A conformal image of the disc, of degree 7 and with twofold symmetry

The region is the image of |z| < 1 under f = z + z³/4 + 3z⁵/20 + z⁷/28. Bound the lowest eigenvalue λ of the continuum −∇² with a hard wall.

Bounds are rounded outwards (lower ones down, upper ones up). Gaps and percentages come from the printed bounds.

Here f′ = 1 + 3z²/4 + 3z⁴/4 + z⁶/4. As (1 − z²)f′ = 1 − z²/4 − z⁶/2 − z⁸/4 has a positive real part, f is close-to-convex and so one-to-one (Kaplan). Pulled back to the disc, with z = r exp(iθ), the problem is −∇²ψ = λ|f′|²ψ. The area is π(1 + 3/16 + 9/80 + 1/112) ≤ 1.30893π, so with j = 2.4048255…, Faber–Krahn gives λ ≥ j²/1.30893 ≥ 4.418. The trial state 1 − r² gives λ ≤ 1/(1/6 + 3/320 + 3/1120 + 1/8064) ≤ 5.592. The torsion function solves −∇²w₁ = |f′|² term by term:

source | term of w₁ | ∫source×w₁/π
1 | (1 − r²)/4 | 0.14169
9r⁴/16 | (1 − r⁶)/64 | 0.01388
9r⁸/16 | 9(1 − r¹⁰)/1600 | 0.00568
r¹²/16 | (1 − r¹⁴)/3136 | 0.00034
3r²/2 × cos 2θ | (r² − r⁴)/8 × cos 2θ | 0.01057
9r⁶/8 × cos 2θ | 3(r² − r⁸)/160 × cos 2θ | 0.00329
3r¹⁰/8 × cos 2θ | 3(r² − r¹²)/1120 × cos 2θ | 0.00060
3r⁴/2 × cos 4θ | 3(r⁴ − r⁶)/40 × cos 4θ | 0.00213
3r⁸/8 × cos 4θ | (r⁴ − r¹⁰)/224 × cos 4θ | 0.00029
r⁶/2 × cos 6θ | (r⁶ − r⁸)/56 × cos 6θ | 0.00008

The last column adds up to m₁ ≤ 0.17855. The disc with the same torsional rigidity πm₁ has a lower level (Kohler-Jobin), so λ ≥ j²/√(8m₁) ≥ 4.8388. Iterate −∇²wₙ₊₁ = |f′|²wₙ exactly, with mₙ = ∫|f′|²wₙ/π and m₀ = area/π. Then wₙ has the energy m₂ₙ₋₁/m₂ₙ, an upper bound, and the variance m₂ₙ₋₂/m₂ₙ − (m₂ₙ₋₁/m₂ₙ)². From below, Payne–Rayner's (∫ψ)² ≥ (4π/λ)∫ψ² gives λ²ⁿ⁺¹ ≥ 4/m₂ₙ, and Temple can use λ₂ ≥ 8.83, twice Faber–Krahn's bound (Krahn–Szegő).

n | m₂ₙ₋₁ | m₂ₙ | variance | Payne–Rayner | Temple | upper | Temple's gap/upper | time so far
1 | 0.178549255 | 0.0324684011 | 10.0731 | 4.9758 | 2.474 | 5.4992 | 55% | 2 ms
2 | 0.00611326183 | 0.00115956352 | 0.206 | 5.0997 | 5.214 | 5.2721 | 1.1% | 10 ms
3 | 0.000220381977 | 4.19098256×10⁻⁵ | 0.01645 | 5.1450 | 5.2538 | 5.2585 | 0.089% | 50 ms

The best mixtures of the first two, three and four iterates put λ in [5.229, 5.262], [5.25646, 5.25705] and [5.257007, 5.257010]. Against the last upper bound, Faber–Krahn is 16% too low, and Kohler-Jobin 8.0%.